He⁺ in a hard sphere with an electric field

In atomic units and without spin, H = ½p² − 2/r + z in the continuum ball r < 2, with ψ = 0 at its wall. Enclose E, the lowest level with L_z = 1. Levels are counted within that sector.

Bounds are rounded outwards (lower ones and floors down, upper ones up). Gaps come from the printed numbers.

Split off U = z, which is at least −2 in the ball. The rest separates, and local energies bound its first levels:
level | orbital | at least | with U = −2
1 | 2p | 0.574 | −1.426
2 | 3d | 2.485 | 0.485
3 | 4f | 4.572 | 2.572

Try f = r(2 − r)Y(1, 1), where Y(ℓ, m) are normalized spherical harmonics with Condon–Shortley signs.
  zY(1, 1) = r[(√5/5)Y(2, 1)], and ⟨r⟩ = 5/4.
With ⟨½p²⟩ = 21/8 and ⟨1/r⟩ = 7/8, E ≤ 2.625 − 1.75 ≤ 0.875, and the variance is 3.068. Temple's bound E ≥ ⟨H⟩ − variance/(ρ − ⟨H⟩) needs a floor ρ under level 2 but above ⟨H⟩, and 0.485 is too low.

To raise it, replace U by sU − 2(1 − s), so that every level rises with s. A floor ρ for one level then stays valid at larger s. There, each negative root of (H − ρ)v = μ(H − ρ)²v in a basis gives a floor ρ + 1/μ for one of the levels below (Lehmann). With 105 polynomials, and each s chosen beforehand from their Ritz values:
s | floor used | new floors, from level 1 | seconds, given the matrices
1 | 2.572 for level 3 | 0.440, 2.413 | 0.006
With ρ = 2.413 as the floor for level 2, the single function f gives E ≥ 0.8750 − 3.068/1.538 ≥ −1.2. Four orthogonal functions, each normalized, do better:
function | row of H | row of H² | coefficient
r(2 − r)Y(1, 1) | 0.8750, 1.2587, 0.5774, 0 | 3.8333, 15.0659, 2.5981, 1.9848 | 20
r(2 − r)(r − 5/4)Y(1, 1) | 1.2587, 5.9250, 0.2683, 0.4943 | 15.0659, 72.3164, 4.2485, 9.7910 | −4
r²(2 − r)Y(2, 1) | 0.5774, 0.2683, 3.0000, 1.9903 | 2.5981, 4.2485, 19.0227, 50.0372 | −4
r²(2 − r)(r − 7/5)Y(2, 1) | 0, 0.4943, 1.9903, 10.2143 | 1.9848, 9.7910, 50.0372, 214.9332 | 1
That mixture has ⟨H⟩ ≈ 197.9471/433 ≈ 0.4572, ⟨H²⟩ ≈ 120.1572/433 ≈ 0.2775 and variance 0.0685, so 0.422 ≤ E ≤ 0.458.

Lehmann's lower bound is Temple's for the best mixture. Here it and Ritz's upper bound use polynomials in r, x, y and z that vanish at the wall, and Δ ≈ 1.97 is the distance to level 2.
degree | functions | Lehmann from 0.485 | Lehmann from 2.413 | Ritz | gap/Δ | seconds, given the matrices
2 | 1 | no bound | −1.2 | 0.9 | 1.1 | 0.003
3 | 3 | −75 | 0.407 | 0.479 | 0.037 | 0.003
4 | 6 | 0.04 | 0.4398 | 0.4418 | 0.0010 | 0.004
5 | 10 | 0.406 | 0.44011 | 0.44029 | 9.1e-5 | 0.006
6 | 15 | 0.4379 | 0.440215 | 0.440233 | 9.1e-6 | 0.005
8 | 28 | 0.4402285 | 0.440230286 | 0.440230326 | 2.0e-8 | 0.005

The best function has ⟨z⟩ ≈ −0.264 (f has 0), and its largest weights are 0.93394 on Y(1, 1), 0.06455 on Y(2, 1), 0.00149 on Y(3, 1), 1.6e-5 on Y(4, 1) and 1.0e-7 on Y(5, 1) (uncertified).

Scaling the applied field:
factor | steps in s | level 2's floor before | after | lower | upper
0.1 | 1 | 2.285 | 2.484 | 0.57275 | 0.57276
0.3 | 1 | 1.885 | 2.478 | 0.56192 | 0.56193
0.7 | 1 | 1.085 | 2.449 | 0.50809 | 0.50810
1 | 1 | 0.485 | 2.413 | 0.44023 | 0.44024
1.3 | 2 | −0.115 | 2.246 | 0.34973 | 0.34974